Lower bounds from smaller clusters, for d π⁺ π⁻ π⁻

Four point charges move in continuous three-dimensional space, with H = Σ pᵢ²/2mᵢ + Σᵢ<ⱼ qᵢqⱼ/rᵢⱼ and ħ = 1. Particles 1 to 4 are d, π⁺, π⁻, π⁻, with charges +1, +1, −1, −1 and masses 17.75, 1.321, 1.321, 1.321 in muon masses, so that energies are in muonic hartree. Only Coulomb forces act, and nothing decays. E is the bottom of the spectrum, at zero total momentum, with identical particles symmetric in space. Labels such as 13 name groups of particles. Bound E by splitting H.

Bounds are rounded outwards (lower ones down, upper ones up), with the hydrogen molecules' inverse masses and each ν in the sums over pairs rounded down. Gaps, and percentages of them, come from the printed numbers.

If H is split into pieces, E is at least the sum of their ground energies. An attraction −g/r with kinetic energy νk²/2, where the momentum k is conjugate to the separation, has the ground energy −g²/(2ν). An isolated pair has ν = 1/mᵢ + 1/mⱼ:
attracting pairs | g | ν | energy alone
13, 14 | 1 | 1/17.75 + 1/1.321 | −0.6147
23, 24 | 1 | 1/1.321 + 1/1.321 | −0.3303

Drop the repulsions (12, 34) and divide each particle's kinetic energy equally among its attractions. Rounded down, the pairs get ν₁₃ = ν₁₄ = 0.4066; ν₂₃ = ν₂₄ = 0.7570, so E ≥ −½[2 × 1/0.4066 + 2 × 1/0.7570] ≥ −3.7805. Better, particle 1 gives 0.5 to 13 and 0.5 to 14; 2 gives 0.5 to 23 and 0.5 to 24; 3 gives 0.73 to 13 and 0.27 to 23; 4 gives 0.73 to 14 and 0.27 to 24. Then ν₁₃ = ν₁₄ = 0.5807; ν₂₃ = ν₂₄ = 0.5828, and E ≥ −½[2 × 1/0.5807 + 2 × 1/0.5828] ≥ −3.4380.

At zero total momentum p₁ can be eliminated, and any combination Σcₙpₙ with cⱼ − cᵢ = 1 (and c₁ = 0) is conjugate to the separation of i and j. A semidefinite program picks
k₁₃ = 0.29p₂ + p₃ + 0.096p₄, ν₁₃ = 0.665
k₁₄ = 0.29p₂ + 0.096p₃ + p₄, ν₁₄ = 0.665
k₂₃ = −0.62p₂ + 0.38p₃ − 0.104p₄, ν₂₃ = 0.909
k₂₄ = −0.62p₂ − 0.104p₃ + 0.38p₄, ν₂₄ = 0.909
To three decimals, Σνk² is 0.811p₂² + 0.812p₃² + 0.812p₄² + 0.112p₂·p₃ + 0.112p₂·p₄ + 0.112p₃·p₄, and twice the kinetic energy is 0.813p₂² + 0.813p₃² + 0.813p₄² + 0.113p₂·p₃ + 0.113p₂·p₄ + 0.113p₃·p₄. Unrounded, the latter minus the former is positive semidefinite. So E ≥ −½[2 × 1/0.665 + 2 × 1/0.909] ≥ −2.6039.

A triple can also keep part of a repulsion. Each takes a positive part of the kinetic form, which fixes its three ν (rounded here, with their shares of the isolated values; the rest of each is spent in triples that lack that pair). Its energy is at least inf (hφ)/φ for its Hamiltonian h and any φ > 0 (Barta). Here log φ is a polynomial of 255 terms in compactified distances, and Bernstein expansions verify the infimum. With optimized shares:
134: potential −0.62/r₁₃ − 0.62/r₁₄ + 0.66/r₃₄, with ν₁₃ = 0.4361 (54%), ν₁₄ = 0.4361 (54%), ν₃₄ = 0.5506 (36%). Its pair 13 alone would have −0.4407, and the triple is above −0.44912.
234: potential −0.37/r₂₃ − 0.37/r₂₄ + 0.34/r₃₄, with ν₂₃ = 0.5249 (35%), ν₂₄ = 0.5249 (35%), ν₃₄ = 0.0180 (1.2%). Its pair 23 alone would have −0.1304, and the triple is above −0.16073.
123 (and likewise 124): potential −0.38/r₁₃ − 0.63/r₂₃ + 0.5/r₁₂, with ν₁₃ = 0.3593 (44%), ν₂₃ = 0.7663 (51%), ν₁₂ = 0.1142 (14%). Its pair 23 alone would have −0.2590, and the triple is above −0.26073.
So E ≥ −0.44912 − 0.16073 − 2 × 0.26073 ≥ −1.1314.

Alternatively, keep all six forces. At each distance R of its nuclei, a hydrogen molecule's electrons lie above the clamped curve W(R), which includes 1/R and is bounded below separately. Let −ε(s) be the resulting lower bound on the nuclear motion sk²/2 + W, so that ε(0) = 1.1746. Let 3 and 4 play the molecule's electrons, with an inverse mass of at least a = 0.757, and keep only the relative motion of 1 and 2, whose inverse masses, rounded down, add up to ν = 0.81333. Scaling gives s = ν/a ≥ 1, and E ≥ −ε/a = −1.0118/0.757 ≥ −1.3366. Better, give a share θ of the whole potential to this molecule, with a = 0.7558, and the rest to a second, of opposite charges, in which 1 and 2 play the electrons, with inverse mass b = 0.05633. What is left lets the nuclei vibrate with s = (0.81333 − 2b)/a ≥ 0.92 and (1.514 − 2a)/b ≥ 0.042. So E ≥ −1.0118θ²/a − 1.1168(1 − θ)²/b, whose maximum, near θ = 0.937, is at least −1.2541. The value ε = 1.0118 isn't set by the well, but is all that is proved about W beyond R = 170.

From above, 200 correlated Gaussians give E ≤ −0.9887, in ball arithmetic. Relative to that energy:
pieces | E ≥ | gap | seconds
pairs, equal shares | −3.7805 | 282% | –
pairs, tuned shares | −3.4380 | 248% | –
pairs, mixed momenta | −2.6039 | 163% | 0.02
triples | −1.1314 | 14% | 58
one hydrogen molecule | −1.3366 | 35% | –
two hydrogen molecules | −1.2541 | 27% | –
Thus −1.1314 ≤ E ≤ −0.9887, from the row for triples. Triples close 91% of the gap that pairs leave.

The rest is uncertified. The triples' own trial energies add up to −1.1226, so up to about 6.2% of their gap comes from bounding them, and the rest from the splitting. With the repulsions dropped, the best triples would give about −2.51. In the Gaussian state the repulsion is 0.433 (12) and 0.453 (34), or 55% of the pairs' gap of 1.6152. Each triple's mean in that state exceeds its bound. The last column is the loss, relative to |E|, of the best splitting without that triple and its copies.
triple | mean | excess, over all copies | loss without it
134 | −0.41112 | 0.03800 | 27%
234 | −0.11882 | 0.04191 | 14%
123 (×2) | −0.22939 | 0.06268 | 63%

The relaxations' optimal ⟨1/r⟩, beside the Gaussian state's:
pairs | coupling | pairs' optimum | triples' optimum | Gaussians
12 | +1 | dropped | 0.39 | 0.433
13, 14 | −1 | 1.50 | 0.90 | 0.890
23, 24 | −1 | 1.10 | 0.59 | 0.542
34 | +1 | dropped | 0.35 | 0.453